A sum of squares for the Majorana–Hubbard model on an infinite stub chain

The γᵢ are Hermitian, with γᵢγⱼ + γⱼγᵢ = 2δᵢⱼ, and both fermion parities are allowed. A string is a Hermitian product such as iγ₁γ₂, and squares to 1. H is the sum of h over all shifts of the site numbers by multiples of 3. Enclose the ground-state energy per cell, e₀, for
  (a) h = −iγ₁γ₂ + 2iγ₁γ₃ + iγ₃γ₄ + 2γ₁γ₂γ₃γ₄ + γ₁γ₃γ₄γ₆
  (b) h = 2iγ₁γ₂ + 2iγ₁γ₃ + 2iγ₃γ₄ + γ₁γ₂γ₄γ₅ + γ₂γ₃γ₅γ₆ + γ₃γ₄γ₆γ₇

Bounds are rounded outwards (lower ones down, upper ones up). Unless stated otherwise, percentages come from the rounded numbers as printed.

(a) Giving each term its own lowest eigenvalue, e₀ ≥ −7. The aim is to write the energy as a constant plus squares A†A, whose means cannot be negative. H is unchanged by shifts. Average the ground state over them, and write ≃ between operators that then have equal means. Take
  A₁ = 2 − iγ₁γ₂ − 5iγ₁γ₃ + 10γ₁γ₃γ₄γ₆ − 4γ₂γ₆ − 2iγ₁γ₆ − iγ₁γ₃γ₅γ₆
    A₁†A₁ = 151 − 20iγ₁γ₂ − 20iγ₁γ₃ + 40γ₁γ₃γ₄γ₆ + 2γ₂γ₃γ₅γ₆ + 100iγ₄γ₆ + 80γ₁γ₂γ₃γ₄ + 40iγ₃γ₄ − 20iγ₄γ₅ ≃ 151 − 40iγ₁γ₂ + 80iγ₁γ₃ + 40γ₁γ₃γ₄γ₆ + 2γ₂γ₃γ₅γ₆ + 80γ₁γ₂γ₃γ₄ + 40iγ₃γ₄
Let W = A₁†A₁, and compare it with the energy term by term:
operator | coefficient in W | in 40h
iγ₁γ₂ | −40 | −40
iγ₁γ₃ | 80 | 80
iγ₃γ₄ | 40 | 40
γ₁γ₂γ₃γ₄ | 80 | 80
γ₁γ₃γ₄γ₆ | 40 | 40
γ₂γ₃γ₅γ₆ | 2 | 0
1 | 151 | 0
So 40h ≃ W − 151 − 2γ₂γ₃γ₅γ₆. As ⟨W⟩ ≥ 0 and no string's mean exceeds 1 in size, e₀ ≥ (−151 − 2)/40 = −3.825.

For an upper bound, start from the uniform mixture with iγ₁γ₃ = iγ₄γ₆ = −1, repeated every six sites. With c = cos θ and s = sin θ, U = exp(iθG/2) has U†PU = cP + i·sPG if P anticommutes with G. Apply U, with all its repeats, in turn for
  G = γ₄γ₅γ₆γ₉, c₁ = 15/17, s₁ = 8/17
  G = γ₁γ₂γ₃γ₆, c₂ = 12/13, s₂ = 5/13
Only products of the fixed strings have nonzero means in the starting state, so ⟨iγ₁γ₂⟩ = ⟨iγ₃γ₄⟩ = ⟨iγ₄γ₅⟩ = ⟨iγ₆γ₇⟩ = 0, ⟨iγ₁γ₃⟩ = −c₁ = −15/17, ⟨γ₁γ₂γ₃γ₄⟩ = −s₂ = −5/13, ⟨γ₁γ₃γ₄γ₆⟩ = ⟨γ₄γ₆γ₇γ₉⟩ = −c₁c₂ = −180/221, ⟨iγ₄γ₆⟩ = −c₂ = −12/13, ⟨γ₄γ₅γ₆γ₇⟩ = −s₁c₂² = −1152/2873. The terms of h and of its shift by 3 give e₀ ≤ [2·(−15/17) + 2·(−5/13) − 180/221 + 2·(−12/13) + 2·(−1152/2873) − 180/221]/2 = −9784/2873 ≤ −3.4054.

Hence −3.825 ≤ e₀ ≤ −3.4054, a gap of 12% of the trial energy's depth below the spectrum's mean (at 0). A ring of 18 sites gives −3.534 (uncertified).

(b) Term by term, e₀ ≥ −9. Average as before. Take
  A₁ = 9 + 2γ₃γ₄γ₆γ₇ + 4iγ₆γ₇ + γ₄γ₅γ₇γ₈ + 2γ₅γ₆γ₈γ₉ + 5iγ₇γ₈ + 3iγ₇γ₉
    A₁² = 140 + 36γ₃γ₄γ₆γ₇ + 72iγ₆γ₇ + 18γ₄γ₅γ₇γ₈ + 36γ₅γ₆γ₈γ₉ + 90iγ₇γ₈ + 54iγ₇γ₉ − 16iγ₃γ₄ + 4γ₃γ₅γ₆γ₈ + 4γ₄γ₆γ₇γ₉ − 10iγ₄γ₅ ≃ 140 + 36γ₃γ₄γ₆γ₇ + 56iγ₃γ₄ + 18γ₁γ₂γ₄γ₅ + 36γ₂γ₃γ₅γ₆ + 80iγ₁γ₂ + 54iγ₁γ₃ + 4γ₃γ₅γ₆γ₈ + 4γ₁γ₃γ₄γ₆
  A₂ = 11 + 3iγ₁γ₃ + 6iγ₃γ₄ + 6γ₁γ₂γ₄γ₅ + γ₂γ₃γ₅γ₆ + 4iγ₄γ₆ + 2iγ₄γ₅γ₆γ₈
    A₂†A₂ = 223 + 66iγ₁γ₃ + 132iγ₃γ₄ + 132γ₁γ₂γ₄γ₅ + 22γ₂γ₃γ₅γ₆ + 88iγ₄γ₆ − 12γ₁γ₃γ₄γ₆ − 24γ₃γ₅γ₆γ₈ ≃ 223 + 154iγ₁γ₃ + 132iγ₃γ₄ + 132γ₁γ₂γ₄γ₅ + 22γ₂γ₃γ₅γ₆ − 12γ₁γ₃γ₄γ₆ − 24γ₃γ₅γ₆γ₈
Let W = 6A₁² + A₂†A₂:
operator | in W | in 240h
iγ₁γ₂ | 6·80 = 480 | 480
iγ₁γ₃ | 6·54 + 154 = 478 | 480
iγ₃γ₄ | 6·56 + 132 = 468 | 480
γ₁γ₂γ₄γ₅ | 6·18 + 132 = 240 | 240
γ₂γ₃γ₅γ₆ | 6·36 + 22 = 238 | 240
γ₃γ₄γ₆γ₇ | 6·36 = 216 | 240
γ₃γ₅γ₆γ₈ | 6·4 − 24 = 0 | 0
γ₁γ₃γ₄γ₆ | 6·4 − 12 = 12 | 0
1 | 6·140 + 223 = 1063 | 0
So 240h ≃ W − 1063 + 2iγ₁γ₃ + 12iγ₃γ₄ + 2γ₂γ₃γ₅γ₆ + 24γ₃γ₄γ₆γ₇ − 12γ₁γ₃γ₄γ₆. Thus e₀ ≥ (−1063 − 2 − 12 − 2 − 24 − 12)/240 = −223/48 ≥ −4.6459.

For an upper bound, start from the uniform mixture with iγ₁γ₂ = −1, repeated every three sites. Apply U, with all its repeats, in turn for
  G = iγ₃γ₅, c₁ = 21/29, s₁ = 20/29
  G = iγ₂γ₃, c₂ = 24/25, s₂ = 7/25
Then ⟨iγ₁γ₂⟩ = −c₁c₂ = −504/725, ⟨iγ₁γ₃⟩ = −c₁s₂ = −147/725, ⟨iγ₃γ₄⟩ = −s₁c₂ = −96/145, ⟨γ₁γ₂γ₄γ₅⟩ = −c₁²c₂² = −254016/525625, ⟨γ₂γ₃γ₅γ₆⟩ = 0, ⟨γ₃γ₄γ₆γ₇⟩ = −s₁²c₂² = −9216/21025. This gives ⟨h⟩ = 2·(−504/725) + 2·(−147/725) + 2·(−96/145) − 254016/525625 − 9216/21025 = −4.0416.

Hence −4.6459 ≤ e₀ ≤ −4.0416, a gap of 15% of the trial energy's depth below the spectrum's mean (at 0). A ring of 18 sites gives −4.290. Of the unrounded lower bound's slack in that ring, in shares rounded to add up, the squares in turn hold 33%, 28%, and the leftover terms 39%.